Weighted clusters for a Kitaev–Heisenberg-type model on the honeycomb lattice, K = (1, 1, 1), J = 0.3

Spins 1/2 with Pauli matrices σ = (X, Y, Z) sit on the infinite honeycomb lattice. Its 2D cell has eight sites (A1 to A4, B1 to B4), and B3(1,0) is B3 shifted by (1,0) cells. Each cell's twelve bonds form three symmetry classes:
class 1, K₁ = 1: x-bonds A1–B1, A2–B3(1,0), A3–B2(−1,0), A4–B4; y-bonds A1–B1(−1,0), A2–B3, A3–B2, A4–B4(1,0) (making chains)
class 2, K₂ = 1: z-bonds A1–A2, A3–A4 (making dimers)
class 3, K₃ = 1: z-bonds B1–B2, B3–B4(0,−1) (making dimers)
H = Σ K σᵞᵢσᵞⱼ + J Σ σᵢ·σⱼ counts each bond once, with J = 0.3. Here γ is the bond's own axis. Bound the ground-state energy per site, e.

Bounds are rounded outwards (lower ones down, upper ones up). Unless stated otherwise, gaps and percentages come from the printed numbers.

Let k₁, k₂, k₃ be the means of ⟨σᵞσᵞ⟩ over each class and c₁, c₂, c₃ those of ⟨σ·σ⟩ over each class. Then e = k₁ + 0.25 k₂ + 0.25 k₃ + 0.3 c₁ + 0.075 c₂ + 0.075 c₃. A symmetry that permutes the bonds' axes permutes X, Y and Z with them, by a rotation that includes time reversal if the permutation is odd. One bond is diagonal in Bell states, with levels −1.9, −0.7, 1.3, 1.3. Term by term, e ≥ −(3/2) × 1.9 = −2.8500.

Any state bounds e from above. These repeat a unit along the given cell vectors, perhaps with commuting or disjoint gates on top, so that interval arithmetic can evaluate them on the infinite lattice.
optimized unit | repeated by | e ≤
eight unentangled spins | (1,0) (0,1) | −0.95 + 10⁻⁶
eight spins with 12 commuting gates exp(−iθSᶻSᶻ), one a bond, in local axes | (1,0) (0,1) | −1.3261
one 16-site cluster | (2,0) (0,1) | −1.3091
one 16-site cluster joined by four 4-site gates | (2,0) (0,1) | −1.3758

For Anderson's cluster bound, spread one cell's total couplings, 8 for k₁, 2 for k₂, 2 for k₃, 2.4 for c₁, 0.6 for c₂ and 0.6 for c₃, over the matching terms in a cluster, to make an operator W. Averaged over its symmetry copies, ⟨W⟩ = 8e in the ground state, so e ≥ λ/8 for its lowest eigenvalue λ. The weights can be tuned, and other terms added with weights that cancel over equivalent places, since neither changes that average. These are four of 34 clusters tried with tuned weights, each the best trade-off of bound and simplicity in its size range, except III, picked as a weaker contrast:
I, a class-1 bond with its four neighbours: A1, B1, B2, A2, A1(1,0), B1(−1,0)
II, A1 with its three neighbours and four further sites: A1, A2, B1, B1(−1,0), B2, B2(−1,0), A1(1,0), A1(−1,0)
III, a hexagon with two of its six neighbours: A1, A2, B3, A2(−1,0), A1(−1,0), B1(−1,0), B2(−1,0), B4(0,−1)
IV, B1 with its three neighbours and seven further sites: B1, B2, A1, A1(1,0), A2, A2(1,0), B3(1,0), A3, A3(1,0), B1(1,0), B1(−1,0)

The table has certified lower bounds on e, with the number of free weights in brackets. The gap is from a row's best bound to the best trial state's energy, relative to that energy's magnitude, 1.3758.
cluster | sites | bonds by class | equal weights | tuned weights | added pair terms | added four-site terms | gap | seconds
I | 6 | 3+1+1 | −1.6610 | −1.6014 (4) | −1.5913 (19) | −1.5913 (39) | 16% | 0.2
II | 8 | 4+1+2 | −1.6720 | −1.5473 (2) | −1.5231 (12) | not run | 11% | 0.2
III | 8 | 4+2+2 | −1.6217 | none free | −1.6154 (1) | none free | 17% | 0.2
IV | 11 | 8+2+1 | −1.5777 | −1.4961 (6) | −1.4639 (34) | not run | 6.4% | 4
On IV, tuned weights close 40% of the gap from −1.5777 and added pair terms 16%. The 6 sites of I beat the 8 of III by 0.0241.

Number the sites of IV from 1 to 11. Each row's terms share its weight evenly.
for | terms | equal weight | mean in a ground state of that W | tuned weight
k₁ | 1–3, 1–4 | 2 | −0.376 | 4.95
k₁ | 2–8, 2–9 | 2 | −0.510 | 0.88
k₁ | 3–11, 4–10 | 2 | −0.740 | 1.87
k₁ | 5–7, 6–7 | 2 | −0.654 | 0.3
k₂ | 3–5, 4–6 | 2 | −0.467 | 2
k₃ | 1–2 | 2 | −0.662 | 2
c₁ | 1–3, 1–4 | 0.6 | −0.936 | 1.33
c₁ | 2–8, 2–9 | 0.6 | −1.292 | 0.52
c₁ | 3–11, 4–10 | 0.6 | −2.094 | 0.54
c₁ | 5–7, 6–7 | 0.6 | −1.830 | 0.01
c₂ | 3–5, 4–6 | 0.6 | −1.433 | 0.6
c₃ | 1–2 | 0.6 | −2.092 | 0.6
Equal weights let k₁ be −0.740 on 3–11 but −0.376 on the equivalent 1–3. Tuning gives these two terms the weights 0.94 and 2.5, and both means become −0.552 in a mixture of the tuned W's lowest states. With these rounded weights, interval Cholesky factorization proves W ≥ −11.9692, so e ≥ −1.4962. The table's −1.4961 comes from a separate certificate, with the weights tuned to seven decimals.

That optimum still tells apart operators that the lattice makes equivalent. Added terms equalize the sets (a), (b) and (c) in turn, each the best of up to four tried, using six of the 28 further free weights.
set | added terms | mean just before its turn | weight
(a) | X₁X₈, Y₁Y₉ | 0.268 | −0.08
(a) | X₂X₄, Y₂Y₃ | 0.219 | −0.19
(a) | X₉X₁₀, Y₈Y₁₁ | 0.526 | 0.27
(b) | X₃X₄, Y₃Y₄ | 0.258 | −0.78
(b) | X₅X₆, Y₅Y₆ | 0.239 | 0.33
(b) | X₈X₉, Y₈Y₉ | 0.378 | 0.45
(c) | Z₃Z₄ | 0.221 | −0.49
(c) | Z₅Z₆ | 0.329 | 0.33
(c) | Z₈Z₉ | 0.449 | 0.16
The twelve earlier weights are now 4.1, 1.8, 1.94, 0.16, 2, 2, 1.32, 0.45, 0.52, 0.11, 0.6, 0.6. With this rounding, W ≥ −11.8519, so e ≥ −1.4815, a gain of 0.0147. With unrounded weights, the three steps bring 47%, 15% and 38% of the gain. The table's −1.4639 comes from a separate certificate, with all 34 free weights tuned to seven decimals.

The best lower bound is the table's entry for IV with added pair terms, whose certificate isn't printed. So −1.4639 ≤ e ≤ −1.3758, which is 0.4258 to 0.5139 below the unentangled state's −0.95. Diagonalizing 16 sites with periods (2,0) (0,1) gives an uncertified −1.4587.
uncertified mean | optimum of cluster IV | best trial state | difference × coefficient in e
k₁ | −0.5241 | −0.5278 | −0.0037
k₂ | −0.5401 | −0.4208 | 0.0298
k₃ | −0.5149 | −0.4200 | 0.0237
c₁ | −1.4998 | −1.3683 | 0.0395
c₂ | −1.5459 | −1.5284 | 0.0013
c₃ | −1.4671 | −1.5038 | −0.0028
The last column adds up to 0.0878, which differs from cluster IV's gap of 0.0881 owing to rounding.

Retuning cluster IV, without added terms, at other values of J gives these bounds, beside some of its uncertified means:
J | e ≥ | c₁ | c₂ | c₃
−0.3 | −1.0125 | 0.43 | 0.61 | 0.53
−0.1 | −0.8789 | 0.32 | 0.65 | 0.54
0.1 | −1.0424 | −1.42 | −1.72 | −1.59
0.5 | −1.9549 | −1.50 | −1.66 | −1.56
0.7 | −2.4158 | −1.51 | −1.65 | −1.54
1.1 | −3.3406 | −1.52 | −1.63 | −1.53
Used as a trial state at another J, the original ground state has energy e + (c₁ + 0.25 c₂ + 0.25 c₃)(J − 0.3), which can't be below that row's bound. Since e ≤ −1.3758, J = 1.1 gives c₁ + 0.25 c₂ + 0.25 c₃ ≥ (−3.3406 + 1.3758)/0.8 ≥ −2.456 and J = 0.1 gives c₁ + 0.25 c₂ + 0.25 c₃ ≤ (−1.0424 + 1.3758)/(−0.2) ≤ −1.667.